Moment hierarchy for the transverse-field Ising ferromagnet on the doubly decorated simple cubic lattice, J = (−1, −1), h = 1.2

Spins 1/2 with Pauli matrices X, Y, Z sit on the infinite simple cubic lattice with two extra sites in a row on every bond. Its 3D cell has seven sites (A, B1 to B6), and B2(−1,0,0) is B2 shifted by (−1,0,0) cells. Each cell's nine bonds form two symmetry classes:
class 1, J₁ = −1: A–B1, A–B2, A–B3, A–B4, A–B5, A–B6 (making six-arm stars)
class 2, J₂ = −1: B1–B2(−1,0,0), B3–B5(0,0,1), B4–B6(0,−1,0) (making dimers)
H = Σ J ZᵢZⱼ − h Σ Xᵢ counts each bond once, with h = 1.2. Bound the ground-state energy per site, e.

Bounds and proved ranges are rounded outwards (lower ends down, upper ends up). Gaps and percentages come from the printed numbers.

Let z₁, z₂ be the means of ⟨ZZ⟩ over each class and x(A), x(B) those of ⟨X⟩ over each letter's sites. Then e = −(6/7)z₁ − (3/7)z₂ − (6/35)x(A) − (36/35)x(B). Squares give a first bound. Products are symmetrized, so that anticommuting strings cancel, and a string outside H is bounded by ±1.
Call A site 0 and B1, B2, B3, B4, B5, B6 sites 1 to 6, with T₁ = Z₀Z₁+Z₀Z₂+Z₀Z₃+Z₀Z₄+Z₀Z₅+Z₀Z₆ and T₂ = X₀. For V = −1.47 + 0.18 T₁ + T₂,
  0 ≤ V² = 2.1609 − 0.5292 T₁ − 2.94 T₂ + 0.0324 T₁² + 0.36 T₁T₂ + T₂².
On average T₁ = 6z₁, T₂ = x(A), T₁² ≤ 36, T₁T₂ = 0 and T₂² = 1, so −3.1752 z₁ − 2.94 x(A) ≥ −4.3273.
Call B1 site 0 and A, B2(−1,0,0) sites 1 to 2, with T₁ = Z₀Z₁, T₂ = Z₀Z₂ and T₃ = X₀. For V = −1.47 + 0.66 T₁ + 0.41 T₂ + T₃,
  0 ≤ V² = 2.1609 − 1.9404 T₁ − 1.2054 T₂ − 2.94 T₃ + 0.4356 T₁² + 0.5412 T₁T₂ + 1.32 T₁T₃ + 0.1681 T₂² + 0.82 T₂T₃ + T₃².
On average T₁ = z₁, T₂ = z₂, T₃ = x(B), T₁² = 1, T₁T₂ ≤ 1, T₁T₃ = 0, T₂² = 1, T₂T₃ = 0 and T₃² = 1, so −1.9404 z₁ − 1.2054 z₂ − 2.94 x(B) ≥ −4.3058.
Multiplying by 0.05615 and 0.3499 and adding gives e ≥ −1.74958 + R, with the remainder R = 0.0001 z₁ − 0.00681 z₂ − 0.00635 x(A) + 0.00014 x(B) (rounded away from zero). Since z₁ ≥ −1, z₂ ≤ 1, x(A) ≤ 1 and x(B) ≥ −1, R ≥ −0.0134. So e ≥ −1.7630.

Any state bounds e from above. These repeat a unit along the given cell vectors, perhaps with commuting or disjoint gates on top, so that interval arithmetic can evaluate them on the infinite lattice.
optimized unit | repeated by | e ≤
seven unentangled spins | (1,0,0) (0,1,0) (0,0,1) | −1.6007
seven spins with 9 commuting gates exp(−iθSᶻSᶻ), one a bond, in local axes | (1,0,0) (0,1,0) (0,0,1) | −1.6096
one 14-site cluster | (1,1,0) (1,0,1) (0,1,1) | −1.6090
one 14-site cluster joined by two 4-site gates | (1,1,0) (1,0,1) (0,1,1) | −1.6099

The matrix ⟨P†Q⟩ over any list of operators is positive semidefinite in every state. A ground state averaged over symmetries keeps its energy, so entries can be equated under translations and 48 point operations, and many vanish or coincide by spin symmetries and time reversal. Optimizing over the remaining entries, or moments, is a semidefinite program, whose dual certificate is verified in interval arithmetic. Lists are centred on A and B1, with 1 included, and reach is the sum of an operator's sites' distances from the centre, in bonds. For example, with A, B1, B2, B3 as sites 0 to 3, the matrix's real part includes
P \ Q | Z₀ | Z₁ | Z₂ | Z₃ | iY₀
Z₀ | 1 | z₁ | z₁ | z₁ | x(A)
Z₁ | z₁ | 1 | ⟨Z₁Z₂⟩ | ⟨Z₁Z₃⟩ | 0
Z₂ | z₁ | ⟨Z₁Z₂⟩ | 1 | ⟨Z₁Z₃⟩ | 0
Z₃ | z₁ | ⟨Z₁Z₃⟩ | ⟨Z₁Z₃⟩ | 1 | 0
iY₀ | x(A) | 0 | 0 | 0 | 1

rung | operators added (how many at each centre) | moments | e ≥ | relative gap to −1.6099 | uncertified z₁, z₂, x(A), x(B) | seconds
1 | X, Y, Z to reach 1 (21+9); H's own bond strings to reach 1 (6+2) | 21 | −1.6600 | 3.1% | 0.75, 0.71, 0.43, 0.62 | <0.1
2 | X, Y, Z to reach 4 (147+87); H's own bond strings to reach 7 (48+28) | 271 | −1.6349 | 1.6% | 0.77, 0.71, 0.34, 0.60 | 0.4
3 | other Pauli strings on bonds to reach 3 (96+64) | 664 | −1.6135 | 0.22% | 0.77, 0.69, 0.29, 0.59 | 1
4 | products of spins two steps apart to reach 2 (189+63) | 1346 | −1.6121 | 0.14% | 0.78, 0.69, 0.28, 0.58 | 4
5 | other Pauli strings on bonds to reach 5 (144+144); products of spins two steps apart to reach 4 (243+243); three-spin products to reach 2 (405+27) | 4356 | −1.6110 | 0.068% | 0.78, 0.70, 0.27, 0.58 | 57
Three-spin products live on connected triples.

Starting from rung 4's −1.6121, each group of operators is either dropped or extended by one shell, and the extensions' gains were used to choose rung 5:
operators | e ≥ if dropped | next reach (how many) | moments | e ≥ if extended
X, Y, Z | −1.6151 | 5 (237+177) | 1726 | −1.6119
H's own bond strings | −1.6127 | 9 (78+58) | 1530 | −1.6121
other Pauli strings on bonds | −1.6158 | 5 (144+144) | 1902 | −1.6117
products of spins two steps apart | −1.6135 | 4 (243+243) | 2355 | −1.6117
three-spin products | absent | 2 (405+27) | 2178 | −1.6115
Dropping other Pauli strings on bonds costs most, 0.0037 or 168% of that rung's gap. Of the extensions that were run, that of three-spin products gains most, 0.0006 or 27% of that rung's gap.

Rung 5 raises the −1.7630 worked out above to −1.6110, with a separate certificate that isn't printed. So −1.6110 ≤ e ≤ −1.6099. Quantum Monte Carlo on 1512 sites at temperature 1/10 gives an uncertified −1.6102 ± 0.0004. Minimizing and maximizing a mean under rung 4 and e ≤ −1.6099 bounds it too.
symmetry-averaged mean | rung 5, uncertified | best trial state | proved range
z₁ | 0.779 | 0.783 | 0.733 to 0.815
z₂ | 0.697 | 0.699 | 0.644 to 0.741
x(A) | 0.271 | 0.260 | not run
x(B) | 0.582 | 0.578 | 0.537 to 0.631
ZZ on A–B1(1,0,0) (2 steps) | 0.773 | not run | 0.718 to 0.813
ZZ on A–A(1,0,0) (3 steps) | 0.919 | not run | 0.851 to 0.960
ZZ on A–B1(0,1,0) (4 steps) | 0.771 | not run | 0.711 to 0.812
ZZ on A–B1(−1,0,0) (4 steps) | 0.771 | not run | not run

At other values of h, rung 4 and a state with commuting gates, its repeating unit and angles chosen afresh for each row, give these bounds, beside the rung's uncertified means:
h | e ≥ | e ≤ | relative gap | z₁ | z₂ | x(A) | x(B) | ZZ on A–B1(1,0,0)
0.45 | −1.3317 | −1.3315 | 0.015% | 0.97 | 0.95 | 0.08 | 0.23 | 0.97
0.7 | −1.3970 | −1.3966 | 0.029% | 0.93 | 0.88 | 0.13 | 0.35 | 0.93
0.95 | −1.4907 | −1.4897 | 0.067% | 0.86 | 0.80 | 0.20 | 0.47 | 0.86
1.45 | −1.7609 | −1.7547 | 0.35% | 0.67 | 0.58 | 0.39 | 0.69 | 0.64
1.7 | −1.9359 | −1.9236 | 0.64% | 0.54 | 0.46 | 0.53 | 0.79 | 0.48
2.2 | −2.3563 | −2.3342 | 0.95% | 0.28 | 0.26 | 0.81 | 0.93 | 0.14